Proving the ground-state spin of a dimer of edge-sharing t₂g ions with seven electrons as the hopping varies

The cluster has six orbitals and seven electrons, with model parameters in eV:
- ion A: orbitals xz, yz and xy at ε = 0; U = 3, J = 0.7
- ion B: orbitals xz, yz and xy at ε = −0.5; U = 3, J = 0.7
Each atom has Σ εᵢnᵢ + U Σ nᵢ↑nᵢ↓, plus Kanamori's (U − 5J/2)nᵢnⱼ − 2J Sᵢ·Sⱼ + J(c†ᵢ↑c†ᵢ↓cⱼ↓cⱼ↑ + h.c.) for each pair of its orbitals. The hopping −t Σσ (c†ᵢσ cⱼσ + h.c.) has t = 0.6 for A(xy)–B(xy); t = −0.2 for A(xz)–B(yz) and A(yz)–B(xz).

Let H(λ) be this Hamiltonian with every hopping multiplied by λ. E(S) is the finite model's lowest energy with seven electrons and total spin S. Which spin is lowest at each point of 1 ≤ λ ≤ 2?

Lower bounds are rounded down (after a tiny safety margin that can shift even round values), intervals where the spin is proved are rounded inwards, and those that contain a crossing outwards. Percentages come from the printed intervals.

Values on a grid prove nothing in between, but each E is a minimum of functions linear in λ, and so is concave. It therefore lies above the chord through any two lower bounds, between their points, and below the straight line ⟨H(λ)⟩ of any one trial state, whose slope is that state's hopping energy per unit λ. The lower bounds below come from verified Cholesky factorizations (the numbers of multiplets are 210 for S = 1/2 and six for S = 5/2; 0.1 s in all), and the lines from the lowest state at each point, rounded upwards.

λ | E(1/2) ≥ | line above E(1/2) | E(5/2) ≥ | line above E(5/2) | other spins ≥
1 | 9.2999 | 9.894 − 0.5939λ | 9.1999 | 9.7539 − 0.5538λ | 9.2739
1.5 | 8.9343 | 10.2286 − 0.8627λ | 8.9159 | 9.7831 − 0.5781λ | 8.9799
1.56 | 8.8816 | 10.2741 − 0.8925λ | 8.8811 | 9.7855 − 0.5796λ | 8.9416
2 | 8.4442 | 10.6222 − 1.0889λ | 8.6242 | 9.7991 − 0.5873λ | 8.6358

The lines above E(5/2) from λ = 1 and 1.5 meet at λ ≈ 1.20165, at a height of 9.0884. The nearest rival chord, under E(1/2), is at 9.1525 there and clears both ends too, so S = 5/2 on that whole interval. The points were chosen one at a time, each near the middle of a long stretch that was still open. Using every interval's chords and the lines from its two ends, they decide this much:

point added | proved | share of the range left open
1 and 2 | S = 5/2 on (1, 1.33); S = 1/2 on (1.65, 2) | 32%
1.5 | S = 5/2 on (1, 1.545); S = 1/2 on (1.567, 2) | 2.2%
1.56 | S = 5/2 on (1, 1.5606); S = 1/2 on (1.5623, 2) | 0.17%

The sextet and the doublet cross somewhere in 1.5606 ≤ λ ≤ 1.5623. At λ = 1.56 their lines' slopes are −0.5796 and −0.8925, so raising λ favours the doublet.